Relaxation rate of a facilitated spin chain

In equilibrium the sites of an infinite chain independently hold 0 or 1, with probabilities 1/3 and 2/3. Site i is redrawn at rate 1 if at least one of the sets {i − 1, i + 1} and {i + 2, i + 3} holds only 1's, and is frozen otherwise. Bound the generator's gap Δ.

All bounds are rounded outwards (lower ones down, upper ones up). The percentage width comes from the printed bounds, as does the percentage after “at least”, which is rounded down.

Minus the generator is H = Σhᵢ, where hᵢ = g(1 − average over site i), and the rate g depends on the context, which is written with a dot for that site. A site with 111 on its right is always mobile, so that string can spread to free any site, and only constants are invariant.

On 2 free sites (in parentheses) between fixed ones, the nonzero blocks of H are
0(00,01)011 (and 6 more with this spectrum): [[2,−2], [−1,1]]/3, eigenvalues 0, 1
0(00,01,10,11)110 (and 2 more with this spectrum): [[2,0,−2,0], [0,2,0,−2], [−1,0,3,−2], [0,−1,−1,2]]/3, characteristic polynomial x(x − 1)(3x² − 6x + 2), eigenvalues 0, (3 − √3)/3, 1, (3 + √3)/3
0(00,01,10,11)111 (and 1 more with this spectrum): [[4,−2,−2,0], [−1,3,0,−2], [−1,0,3,−2], [0,−1,−1,2]]/3, eigenvalues 0, 1 (×2), 2
1(01,10,11)100 (and 1 more with this spectrum): [[2,0,−2], [0,2,−2], [−1,−1,2]]/3, eigenvalues 0, 2/3, 4/3

On 3 free sites, the slowest blocks of H are
0(000,001,010,011,100,101,110,111)110: [[2,0,−2,0,0,0,0,0], [0,4,0,−2,0,−2,0,0], [−1,0,3,−2,0,0,0,0], [0,−1,−1,4,0,0,0,−2], [0,0,0,0,2,0,−2,0], [0,−1,0,0,0,3,0,−2], [0,0,0,0,−1,0,3,−2], [0,0,0,−1,0,−1,−1,3]]/3, characteristic polynomial x(x − 1)²(3x² − 6x + 2)(9x³ − 36x² + 39x − 8), eigenvalues 0, 0.266, (3 − √3)/3, 1 (×2), 1.48, …
0(001,010,011,101,110,111)100 (and 1 more with this spectrum): [[2,0,0,−2,0,0], [0,2,−2,0,0,0], [0,−1,3,0,0,−2], [−1,0,0,3,0,−2], [0,0,0,0,2,−2], [0,0,−1,−1,−1,3]]/3, characteristic polynomial x(3x − 1)(x − 1)(3x − 4)(9x² − 21x + 8), eigenvalues 0, 1/3, (7 − √17)/6, 1, 4/3, …
1(001,010,011,101,110,111)100 (and 2 more with this spectrum): [[2,0,0,−2,0,0], [0,4,−2,0,−2,0], [0,−1,3,0,0,−2], [−1,0,0,3,0,−2], [0,−1,0,0,3,−2], [0,0,−1,−1,−1,3]]/3, characteristic polynomial x(x − 1)²(27x³ − 108x² + 123x − 32), eigenvalues 0, 0.368, 1 (×2), 1.53, 2.10

Upper bounds. A test function Σₓe^(ikx)uₓ gives Δ ≤ f/S, its Dirichlet form over its variance, per site. Below, [w] is 1 where the string w occurs and 0 elsewhere. For u = [000000] at k = 0, f sums probability × rate × |change|² over one direction of each move that contributes: 00000(1→0)011 8/19683 × 1/3 × 4; 00000(1→0)111 16/19683 × 1/3 × 1; 10000(1→0)011 16/19683 × 1/3 × 1. S is the Fourier sum of the covariances at all distances, and both come from unrounded values. The best few distinct bounds from each length of string, with k the best multiple of π/2 or π/3 for each u:
u | mean | covariance at distance 0, 1, … | k | S | f | Δ ≤
[0] | 1/3 | 2/9 | 0 | 2/9 | 112/729 | 56/81
[00] | 1/9 | 8/81, 2/81 | 0 | 4/27 | 64/729 | 16/27
[01] | 2/9 | 14/81, −4/81 | π | 22/81 | 16/81 | 8/11
[000] | 1/27 | 26/729, 8/729, 2/729 | 0 | 46/729 | 64/2187 | 32/69
[100] | 2/27 | 50/729, −4/729, −4/729 | π/2 | 58/729 | 32/729 | 16/29
[0000] | 1/81 | 80/6561, 26/6561, 8/6561, 2/6561 | 0 | 152/6561 | 64/6561 | 8/19
[00000] | 1/243 | 242/59049, 80/59049, 26/59049, 8/59049, … | 0 | 158/19683 | 64/19683 | 32/79
[000000] | 1/729 | 0.00137, 0.000455, 80/531441, 26/531441, … | 0 | 1444/531441 | 64/59049 | 144/361
Optimizing u on 2, 3, 7, 9 sites (2, 4, 64, 256 parameters, 0.2 s) gives Δ ≤ 0.546, 0.409, 0.180, 0.158 at k = 0.

Lower bounds. Let εₘ be the least nonzero level of m consecutive terms with the worst fixed boundary. Terms more than 3 apart commute, so their products are ≥ 0, and ‖h‖ ≤ 1. Squaring the block and adding its translates, as Knabe did, then gives Δ ≥ (mεₘ − 3²)/(m − 3), which no length below makes positive. More flexibly, a semidefinite program makes Σᵢⱼhᵢhⱼ/(m − |i − j|) − γΣhᵢ/m + Y⊗1 − 1⊗Y ≥ 0 on the block, where Y acts on the excited states of m − 1 terms, within each class of strings that they connect. Over all translates Y cancels and only distant products are missing, so H² ≥ γH and Δ ≥ γ.
m | largest matrix | εₘ ≥ | that boundary | unknowns in Y | γ | seconds
4 | 16 | 0.2077 | 0…011 | 211 | fails (≈ −0.17) | 0.05
5 | 32 | 0.1972 | 0…011 | 987 | 0.0391 | 0.5
6 | 64 | 0.1891 | 0…110 | 4166 | 0.0761 | 13
7 | 128 | 0.1756 | 0…110 | – | not run | 0.07
8 | 256 | 0.1643 | 0…110 | – | not run | 0.3

What mattered at m = 5. Each version of that inequality is limited by a worst block state (uncertified), whose products at distance 0, 1, … add up to about the best γ, in units of its energy. With Y = 0 it has 47, 2, 16, 29, 6% of its energy on successive terms, whereas Y forces equal shares.
version | % of its energy in the leading contexts | products by distance | γ
Y = 0 | 0·111: 37, 1·111: 24, 0·011: 21, 1·011: 10, the rest: 8 | 1.000, 0.090, −0.596, −1.105, 0.003 | none
no products beyond distance 3 | 1·011: 27, 0·011: 18, 1·111: 18, 0·111: 15, the rest: 22 | 1.000, −0.152, −0.284, −0.596 | none
full | 1·011: 23, 0·011: 22, 1·111: 18, 0·111: 17, the rest: 20 | 1.0000, −0.0668, −0.3788, −0.5402, 0.0250 | 0.0391

So 0.0761 ≤ Δ ≤ 0.158, a width of 52% of the upper bound. The level ε₈ exceeds Δ by at least 3.9%.